Delsarte–Yudin and Cohn–Woo three-point bounds for 36 particles on the sphere S³ with the logarithmic repulsion −ln r

N = 36 classical particles lie on the unit sphere in ℝ⁴, and r is the chord between two. The energy E sums −ln r over all 630 pairs, and E₀ is its minimum.

Bounds are rounded outwards (lower ones down, upper ones up). The percentages that pairs and triples leave or close come from the printed bounds, and shares of the slack are rounded so that they add up.

With t = x·y = 1 − r²/2, a pair has f(t) = −½ ln(2 − 2t). The zonal polynomials of S³ are P₁ = t, P₂ = (4t² − 1)/3, P₃ = 2t³ − t, P₄ = (16t⁴ − 12t² + 1)/5, P₅ = (16t⁵ − 16t³ + 3t)/3, P₆ = (64t⁶ − 80t⁴ + 24t² − 1)/7, P₇ = 16t⁷ − 24t⁵ + 10t³ − t, … By the addition theorem, each structure factor S_k = 1 + (1/18) Σ_pairs P_k(t) is a sum of squares. For h = Σ c_k P_k,
E = 648 c₀ − 18 h(1) + Σ_pairs (f − h) + 18 Σ_(k≥1) c_k S_k,
so E₀ ≥ 648 c₀ − 18 h(1) if h ≤ f and c₁, c₂, … ≥ 0.

Where should h touch f? The uniform moments are ⟨t^j⟩ = 0, 1/4, 0, 1/8, 0, 5/64, 0, … If S₁ to S_m vanished, a particle's 35 partners would have Σ t^j = 36⟨t^j⟩ − 1 = −1, 8, −1, 7/2, −1, 29/16, −1, … up to j = m. Rule m, the Gauss or Radau quadrature for these sums, puts w partners at each root t of a polynomial. As f's derivatives are nonnegative, its Hermite interpolant there is an h ≤ f. Each has c_k ≥ 0, and proves E₀ ≥ 18 Σ w f. The last column is the rule's own 1 + Σ w P_(m+1)(t), which no real configuration can make negative. All entries are calculated from the unrounded t and w.
m | polynomial | t (w) | f(t) | lower bound | S_(m+1)
1 | 35t + 1 | −1/35 (35) | −0.3607 | −227.3 | −11
2 | (t + 1)(34t − 7) | −1 (6.8), 7/34 (28.2) | −0.6931, −0.2313 | −202.3 | −11
3 | 31t² + 3t − 7 | −0.526 (16.77), 0.429 (18.23) | −0.5579, −0.06616 | −190.16 | −5.1
4 | (t + 1)(42t² − 8t − 7) | −1 (2.3), −0.324 (18.51), 0.514 (14.19) | −0.6931, −0.4869, 0.01466 | −187.21 | −4.6
5 | 22t³ + 6t² − 9t − 1 | −0.742 (7.56), −0.107 (16.4), 0.575 (11.04) | −0.6240, −0.3972, 0.08179 | −185.902 | −1.4
6 | (t + 1)(64t³ + 6t² − 24t − 1) | −1 (0.77), −0.641 (8.85), −0.041 (15.08), 0.589 (10.31) | −0.6931, −0.5942, −0.3669, 0.09744 | −185.725 | 1.4
At m = 7, 24t⁴ + 40t³ − 3t² − 15t − 1 has a root outside (−1, 1). Rule 6 has S₈ = 5.8, S₉ = −1.1, S₁₀ = −0.60, S₁₁ = 0.66, S₁₂ = 1.6. Imposing S_k ≥ 0 up to k = 22 gives −185.693.

For an explicit h of degree 6, round the nodes to −1, −0.6, −0.6, 0, 0, 0.6, 0.6 (doubled where h is tangent). Calculated unrounded and shown to 6 decimals, f's divided differences are
order 0: −0.693147, −0.581575, −0.581575, −0.346574, −0.346574, 0.111572, 0.111572
order 1: 0.278929, 0.3125, 0.39167, 0.5, 0.763576, 1.25
order 2: 0.083926, 0.131949, 0.180551, 0.439293, 0.810707
order 3: 0.048023, 0.081002, 0.215618, 0.619024
order 4: 0.032979, 0.112181, 0.336172
order 5: 0.049501, 0.186659
order 6: 0.085724
h = −0.693147 + 0.278929(t + 1) + 0.083926(t + 1)(t + 0.6) + 0.048023(t + 1)(t + 0.6)² + 0.032979(t + 1)(t + 0.6)²t + 0.049501(t + 1)(t + 0.6)²t² + 0.085724(t + 1)(t + 0.6)²t²(t − 0.6)
= −0.346574 + 0.5t + 0.240328t² + 0.148421t³ + 0.162455t⁴ + 0.186659t⁵ + 0.085724t⁶
= −0.259488 + 0.632542 P₁ + 0.307792 P₂ + 0.16754 P₃ + 0.084253 P₄ + 0.034999 P₅ + 0.009376 P₆.
Here f − h = (t + 1)(t + 0.6)²t²(t − 0.6)² f⁽⁷⁾(ξ)/5040 ≥ 0, h(1) = 0.97701 and E₀ ≥ −185.74.

Could real particles follow rule 6? Call its shells A, B, C, D. The polynomials ℓ_a = Σ ℓ_ak P_k that are 1 on shell a and 0 on the others are −0.0143 − 0.2286 P₁ − 0.1286 P₂ − 0.9143 P₃, 0.3357 − 0.2701 P₁ + 1.2834 P₂ + 1.8892 P₃, 0.3152 − 0.4839 P₁ − 2.1804 P₂ − 1.3813 P₃, 0.3634 + 0.9826 P₁ + 1.0256 P₂ + 0.4064 P₃. Sums of their products would be uniform averages, so a pair in shell c, at t, would carry 36 Σ ℓ_ak ℓ_bk P_k(t)/n_k − ℓ_a(1)δ_bc − ℓ_b(1)δ_ac triangles with the other sides a and b, where n_k = 1, 4, 9, 16 counts harmonics. The table uses the unrounded t and ℓ, and takes each triangle on one of its sides.
ab on c | Gram determinant | count
AA on A | −4 | 0.294
AB on A | −2.692 | −0.74
AC on A | −1.085 | 0.853
AD on A | −0.169 | −0.635
BB on A | −1.643 | 1.958
BC on A | −0.466 | −2.689
BD on A | −0.003 | 10.318
CC on A | −0.007 | 16.192
CD on A | −0.299 | 0.721
DD on A | −1.385 | −0.099
BB on B | −0.758 | −0.51
BC on B | 0.143 | 3.715
BD on B | 0.316 | 4.47
CC on B | 0.584 | 6.792
CD on B | 0.272 | 4.805
DD on B | −0.547 | 0.13
CC on C | 0.995 | 4.832
CD on C | 0.652 | 4.432
DD on C | 0.277 | 3.018
DD on D | 0.369 | 4.786
The count is negative for AB on A, AD on A, BC on A, DD on A and BB on B. The count is positive, although a negative determinant forbids the triangle, for AA on A, AC on A, BB on A, BD on A, CC on A, CD on A and DD on B.

For three distinct particles x, y, z let u = x·y, v = x·z, p = y·z − uv and q = (1 − u²)(1 − v²). The zonal polynomials of the azimuths about x become Q₀ = 1, Q₁ = p, Q₂ = (3p² − q)/2, Q₃ = (5p³ − 3pq)/2, Q₄ = (35p⁴ − 30p²q + 3q²)/8, Q₅ = (63p⁵ − 70p³q + 15pq²)/8, … Averaged over triples, M_k[i, j] = 34⟨u^i v^j Q_k⟩ + ⟨u^(i+j) (1 − u²)^k⟩ is positive semidefinite, by the same addition theorem, and the Gram determinant requires q ≥ p². A semidefinite program adds this up to total degree D, and interval arithmetic verifies its bound.
D | moments | nearest shells t (w) with w > 0.06, uncertified | lower bound | seconds
12 | 101 | …, −0.67 (7.1), −0.42 (0.4), −0.26 (5.1), 0.02 (11.4), 0.59 (10) | no gain | 2.7
14 | 146 | …, −0.29 (4.4), −0.01 (11), 0.16 (1.5), 0.58 (7.6), 0.62 (2.4) | −185.676 | 4.5
16 | 203 | …, −0.2 (6.2), 0.05 (9.3), 0.38 (0.5), 0.6 (9.5), 0.69 (0.1) | −185.653 | 10

The best of 1000 numerical descents has, numerically, 9 kinds of site, with t from −0.985 to 0.680. Its verified energy gives −185.653 ≤ E₀ ≤ −185.550. Random positions average −157.50, so the correlation energy (the amount that the upper bound saves) is 28.05. Pairs alone leave 0.51% of the correlation energy. Triples close 0% of that at D = 12, 11.9% at D = 14 and 28.0% at D = 16, leaving 0.37%.

At D = 16 the gain over pairs (uncertified) falls to 22% without M₁, 47% without M₂, 37% without M₃, 92% without M₄ and 93% without M₅. It stays above 95% without any one of q ≥ p² and M₀. These tests don't cover the other constraints. S₁ to S₁₀ are 0, 0.00025, 0, 0.00039, 0, 0.051, 2.2, 3.4, 0.64, 0 in the relaxed optimum (where 0 means under 10⁻⁴) and 0, 0.00029, 0.00081, 0.0077, 0.027, 0.085, 2.6, 2.6, 0.53, 0.41 in the trial. On the trial, the certificate's slack comes from penalized triangles (46%), M₃ (10%), M₂ (9%), M₄ (9%), the S_k (8%), M₁ (6%) and smaller terms (12%). No pair's slack can exceed the gap, so interval bounds on it show that a ground state has every r ≥ 0.3.